Glauber dynamics of the Ising antiferromagnet in a field on the honeycomb bilayer

Every site of the honeycomb bilayer (each site has 3 in-plane bonds and 1 interlayer bond) has a spin + or −. A configuration's weight has a factor 3/5 per in-plane bond with equal spins, 2/5 per interlayer bond with equal spins and 3 per +. At rate 1 each site is redrawn given the rest. Bound the generator's least nonzero decay rate Δ, for all large periodic systems whose sides are multiples of 6 cells.

All bounds and ranges are rounded outwards (lower limits down, upper ones up). The percentage width comes from the printed bounds.

Dobrushin's bound. A one-site difference between two coupled copies heals at rate 1. It spreads to a neighbour no faster than its influence, the total variation by which it changes that neighbour's law. So Δ ≥ 1 − Σ influence. Throughout, outside neighbours are treated as independent, even if shared or adjacent, which only adds cases. A site's law, as one neighbour (the partner) changes, with one row for each value of its odds:
other neighbours | odds +:− without the partner | P(+) if the partner is +, − | influence (decimals rounded up)
in-plane bond:
in-plane ++, interlayer + | 54:125 | 162/787, 18/43 | 0.2128
in-plane ++, interlayer − | 27:10 | 81/131, 9/11 | 288/1441
in-plane +−, interlayer + | 6:5 | 18/43, 2/3 | 32/129
in-plane +−, interlayer − | 15:2 | 9/11, 25/27 | 32/297
in-plane −−, interlayer + | 10:3 | 2/3, 50/59 | 32/177
in-plane −−, interlayer − | 125:6 | 25/27, 625/643 | 800/17361
interlayer bond:
in-plane +++ | 81:125 | 162/787, 81/131 | 0.4125
in-plane ++− | 9:5 | 18/43, 9/11 | 189/473
in-plane +−− | 5:1 | 2/3, 25/27 | 7/27
in-plane −−− | 125:9 | 50/59, 625/643 | 0.1246
With the largest influences rounded up, 1 − (3·32/129 + 1·0.4125) is about −0.16, so it fails.

Pairs. Minus the generator is a sum H of projectors hₓ = 1 − (conditional average over site x), which commute unless adjacent, so H² ≥ H + Σ{h,h′} over bonds. Also {h,h′} ≥ −c(h + h′), with c the two sites' maximal correlation given the rest. The largest distinct values:
bond | their odds without each other | joint weights | c²
in-plane | 6:5, 6:5 | [[36,50], [50,25]] | 1600²/(86·75·86·75) = 1024/16641
interlayer | 81:125, 81:125 | [[13122,50625], [50625,31250]] | 0.1701
So the largest c on each bond equals the largest influence, and this gains nothing on Dobrushin.

The coefficient of h may depend on the other sites, which h leaves alone. An exact check shows {h,h′} + ah + a′h′ ≥ 0 with these a, listed by the site's odds without its partner, for partner +, −:
in-plane bond: 54:125 → 0.2011, 0.217; 125:6 → 0.0448, 0.0904; 27:10 → 0.1829, 0.2614; 6:5 → 0.2078, 0.2987; 15:2 → 0.0999, 0.1951; 10:3 → 0.1555, 0.2917
interlayer bond: 81:125 → 0.3771, 0.4316; 125:9 → 0.1053, 0.7091; 9:5 → 0.3477, 0.5192; 5:1 → 0.2275, 0.5454
Over its bonds, a site's a add up, for example, to 3·0.2011 + 0.3771 = 0.9804 amid in-plane +++, interlayer +; 3·0.1829 + 0.4316 = 0.9803 amid in-plane +++, interlayer −; 0.217 + 2·0.2078 + 0.3477 = 0.9803 amid in-plane ++−, interlayer +; 0.2614 + 2·0.0999 + 0.5192 = 0.9804 amid in-plane ++−, interlayer −; 2·0.2987 + 0.1555 + 0.2275 = 0.9804 amid in-plane +−−, interlayer +; 0.0448 + 2·0.1951 + 0.5454 = 0.9804 amid in-plane +−−, interlayer −; 3·0.2917 + 0.1053 = 0.9804 amid in-plane −−−, interlayer +. The largest possible sum is 0.9804, so Δ ≥ 0.0196.

Clusters. A semidefinite program shares the products in H² among the bonds and the connected sets of k sites, so that each set's Σb{h,h′} + Σah is ≥ 0 for every boundary. Then Δ ≥ 1 − Σa, summed over the sets that contain a site.
k | shapes | boundary cases | Δ ≥ (each a constant) | Δ ≥ (each a depends on the neighbours) | unknowns in the latter | seconds
2 | 2 | 31 | fails (≈ −0.16) | 0.0198 | 20 | 0.03
3 | 2 | 187 | fails (≈ −0.086) | 0.0533 | 81 | 0.3
4 | 6 | 1097 | fails (≈ −0.016) | 0.0848 | 207 | 15
Without the positive products of non-neighbours, k = 4 gives 0.0556.

Upper bound. Δ ≤ ⟨H²⟩/⟨H⟩ for any test function. Take Σεₓuₓ, with u = 1, −1 on +, − and ε alternating in sign. With dₓ = hₓuₓ, the ratio is 1 + 2Σ_bonds Re(ε*ε′)⟨dd′⟩/Σ_sites |ε|²⟨d²⟩. Each average lies between its extremes over all boundary conditions of a surrounding patch:
patch | ⟨d²⟩ | ⟨dd′⟩ in-plane | ⟨dd′⟩ interlayer | Δ ≤
8 sites (0.01 s) | 0.434 to 0.765 | 0.068 to 0.171 | 0.173 to 0.281 | 0.508
10 sites (0.02 s) | 0.439 to 0.763 | 0.072 to 0.162 | 0.178 to 0.273 | 0.484
14 sites (0.03 s) | 0.45 to 0.747 | 0.078 to 0.154 | 0.187 to 0.257 | 0.437
20 sites (0.9 s) | 0.529 to 0.737 | 0.081 to 0.144 | 0.198 to 0.23 | 0.402
Per cell, the last is 1 + (−12·0.081 − 4·0.198)/(4·0.737). So 0.0848 ≤ Δ ≤ 0.402, a width of 79% of the upper bound.